Free energy of the Ising ferromagnet on the body-centred cubic lattice

The infinite body-centred cubic lattice has a site at each integer (x,y,z). Bonds join sites that differ by (1,0,0), (0,1,0), (0,0,1) or (1,1,1). Each site has a spin + or −, and δᵢⱼ is 1 for equal spins and 0 otherwise. The Boltzmann weight has a factor (8/7)^δᵢⱼ for each bond. Up to a shift of the energy's zero, that is H = −ΣJσᵢσⱼ with βJ = 0.067. Z sums these weights on a box of N sites with free boundaries. Bound p = lim (ln Z)/N, which is −βf per site.

Bounds are rounded outwards (lower ones down, upper ones up). Gaps and percentages come from the printed numbers.

The best product state found is uniform. By Gibbs–Bogoliubov, p is at least any state's entropy plus its mean log weight, here ln 2 + 2 ln(8/7), so p ≥ 0.9602.

Order the sites by z, then y, then x, and write the weight as a product of one factor W per site, which depends on that site and on a few earlier ones, its shield. Summing over the last site turns its W into a number R(shield), and so on backwards, so each site multiplies Z by between min R and max R. Moving a positive factor from some sites in one W to their translates in another leaves p unchanged, and can make R more even. Site 0 is the origin, and its shield is the first k of 1, 2, … = (−1,0,0), (0,−1,0), (0,0,−1), (−1,−1,−1), (1,−1,0), (0,1,−1), (1,0,−1), (−1,−1,0), (−1,0,−1), (0,−1,−1), (1,1,−1), (−1,1,−1), (2,−1,0), (0,2,−1). Shield states are listed up to reversing all spins.

With nothing moved, only the sites that interact with site 0 matter.
W = (8/7)^(δ₀₁ + δ₀₂ + δ₀₃ + δ₀₄), so R(++++) = 1.706 + 1 = 2.706, R(++−−) = R(+−+−) = R(+−−+) = 2×1.306 = 2.612, and otherwise R = 2.636.
Hence, rounding outwards, 2.612 ≤ e^p ≤ 2.706, and 0.960 ≤ p ≤ 0.996.

At k = 6, move factors from 1,2 to 0,5 and 2,3 to 0,6.
W = (8/7)^(δ₀₁ + δ₀₂ + δ₀₃ + δ₀₄) · (76/75)^(δ₀₅ + δ₀₆ − δ₁₂ − δ₂₃). The 32 sums run from R(+++−−−) = 1.454 + 1.143 = 2.597 to R(++++++) = 1.706 + 0.974 = 2.680.
Hence, rounding outwards, 2.596 ≤ e^p ≤ 2.680, and 0.953 ≤ p ≤ 0.986.

Next, arbitrary moved factors are optimized for each side separately, the lower one by a local search. The upper bound is then the Markov entropy decomposition, which replaces the entropy per site by that of a site given its shield. Gaps are relative to Δ = p − 0.9602, the gain over uniformly random states, which is 0.0093 at the midpoint of the best bounds.
k | shield states | p ≥ | p ≤ | gap/Δ | time
4 | 8 | 0.960 | 0.996 | 387% | 0.06 s
5 | 16 | 0.960 | 0.986 | 280% | 0.07 s
6 | 32 | 0.960 | 0.984 | 258% | 0.08 s
7 | 64 | 0.962 | 0.979 | 183% | 0.1 s
8 | 128 | 0.964 | 0.977 | 140% | 0.1 s
10 | 512 | 0.9676 | 0.9715 | 42% | 0.2 s
12 | 2,048 | 0.9684 | 0.9705 | 23% | 0.8 s
14 | 8,192 | 0.9685 | 0.9705 | 22% | 5 s

Adding (1,0,−1) at k = 7 divides the gap by 1.4, while adding (0,1,−1) at k = 6 removes 7.7% of it. The table's lower bounds first beat the product state's at k = 7. The Bethe approximation, 0.9691, is not excluded by the bounds. At k = 10, the upper bound is 0.996 with nothing moved, no better with one-site factors and 0.9715 with pairs, as with all factors.

The local distribution that attains the k = 14 upper bound has, uncertified, ⟨δᵢⱼ⟩ = 0.542, against 0.500 in the product state. With the weight (8/7)^(δᵢⱼ) changed to w^(δᵢⱼ), w = 160/147 gives p ≤ 0.8666 and w = 6/5 gives p ≤ 1.0785. As p is convex in ln w, with slope 4⟨δᵢⱼ⟩, chords to p ≥ 0.9685 prove 0.522 ≤ ⟨δᵢⱼ⟩ ≤ 0.564, averaged over bonds. For the entropy s = p − 4⟨δᵢⱼ⟩ ln(8/7) that means 0.667 ≤ s ≤ 0.692, out of ln 2 = 0.693.